Certified correlations of the spin-1 XXZ chain with single-ion anisotropy

Each site n ∈ ℤ has a spin Sₙ of length 1 (ħ = 1), and

H = Σₙ [SˣₙSˣₙ₊₁ + SʸₙSʸₙ₊₁ + 0.25 SᶻₙSᶻₙ₊₁ + 0.5 (Sᶻₙ)²].

Bound the mean of O = (Sᶻₙ)², averaged over n, in every ground state, and then other correlations.

Bounds, including those on probabilities, are rounded outwards (lower ones down, upper ones up). Widths and probabilities come from the printed bounds.

The spectrum of O runs from 0 to 1. A matrix-product state of bond dimension χ = 48 has energy at most U = −0.9297 per site. A ground state of H is a trial state for H + tΣₙO, so if that operator's energy is at least L(t), then t⟨O⟩ ≥ L(t) − U.

For t = 1, that operator is the sum of the translates of

K = 0.25 (Sˣ₁Sˣ₂ + Sʸ₁Sʸ₂) + 0.5 (Sˣ₂Sˣ₃ + Sʸ₂Sʸ₃) + 0.25 (Sˣ₃Sˣ₄ + Sʸ₃Sʸ₄) + 0.05 Sᶻ₁Sᶻ₂ + 0.15 Sᶻ₂Sᶻ₃ + 0.05 Sᶻ₃Sᶻ₄ + 0.05 (Sᶻ₁)² + 0.7 (Sᶻ₂)² + 0.7 (Sᶻ₃)² + 0.05 (Sᶻ₄)².

The lowest sectors of K begin at −0.642 for total Sᶻ = 0, −0.577 for ±1 and −0.385 for ±2. So ⟨O⟩ ≥ (−0.642 + 0.9297)/1 ≥ 0.287.

For t = −1, take

K = 0.5 (Sˣ₁Sˣ₂ + Sʸ₁Sʸ₂) + 0.5 (Sˣ₂Sˣ₃ + Sʸ₂Sʸ₃) + 0.125 Sᶻ₁Sᶻ₂ + 0.125 Sᶻ₂Sᶻ₃ − 0.25 (Sᶻ₁)² − 0.25 (Sᶻ₃)².

The sectors of K begin at −1.522 for total Sᶻ = 0, −1.5 for ±1, −1.044 for ±2 and −0.25 for ±3. The lowest is a root of 16λ³ + 14λ² − 21λ − 8. So ⟨O⟩ ≤ (−1.522 + 0.9297)/(−1) ≤ 0.593.

Averaged over translations, any state's density matrix on S₁…S₅ has equal marginals on its first and last four spins. Minimizing the energy over all such matrices, at round values of t picked with hindsight from the optimization below, gives:

t | L(t) | ⟨O⟩
−2 | −2.125 | ≤ 0.598
−1 | −1.470 | ≤ 0.541
−0.5 | −1.205 | ≤ 0.551
0.5 | −0.776 | ≥ 0.307
1 | −0.616 | ≥ 0.313
2 | −0.405 | ≥ 0.262

With t optimized for each side, and shown rounded, the interval closes as follows. Each row rests on separate certificates, which are not printed. Widths are fractions of the operator's spectral range.

cluster | L(0) | best t (lower, upper) | ⟨O⟩ | width | time
S₁S₂ | −1.295 | 2.8, −2.38 | 0.133 to 0.801 | 67% | 0.04 s
S₁S₂S₃ | −1.051 | 1.37, −1.23 | 0.236 to 0.582 | 35% | 0.07 s
S₁…S₄ | −0.998 | 0.96, −0.9406 | 0.288 to 0.572 | 28% | 0.1 s
S₁…S₅ | −0.973 | 0.75, −0.81 | 0.318 to 0.539 | 22% | 0.6 s

Without any U, S₁…S₅ allows 0 to 1; with U = −0.765 (χ = 1), 0.182 to 0.670; with U = −0.91 (χ = 2), 0.295 to 0.560.

The same method bounds other means. The last two columns, from the density matrix that gives L(0) and from the trial state, are uncertified.

operator | spectral range | proved on S₁…S₅ | width | at L(0) | trial state
SˣₙSˣₙ₊₁ + SʸₙSʸₙ₊₁ | 2.828 | −1.152 to −1.054 | 3.5% | −1.141 | −1.105
SᶻₙSᶻₙ₊₁ | 2 | −0.286 to −0.107 | 9.0% | −0.187 | −0.170
(Sᶻₙ)² | 1 | 0.318 to 0.539 | 22% | 0.431 | 0.435
SᶻₙSᶻₙ₊₂ | 2 | −0.101 to 0.077 | 8.9% | −0.029 | −0.011
SˣₙSˣₙ₊₂ + SʸₙSʸₙ₊₂ | 2.828 | 0.748 to 1.100 | 12% | 0.966 | 0.883
SˣₙSˣₙ₊₃ + SʸₙSʸₙ₊₃ | 2.828 | −1.100 to −0.640 | 16% | −0.966 | −0.787

These averages over n have consequences. The spins Sₙ and Sₙ₊₁ are entangled for at least some n, as −1.054 < −1, the limit for separable states. The spin Sₙ has z component 0 with mean probability 46.1 to 68.2%. The sign of ⟨SᶻₙSᶻₙ₊₂⟩ stays open.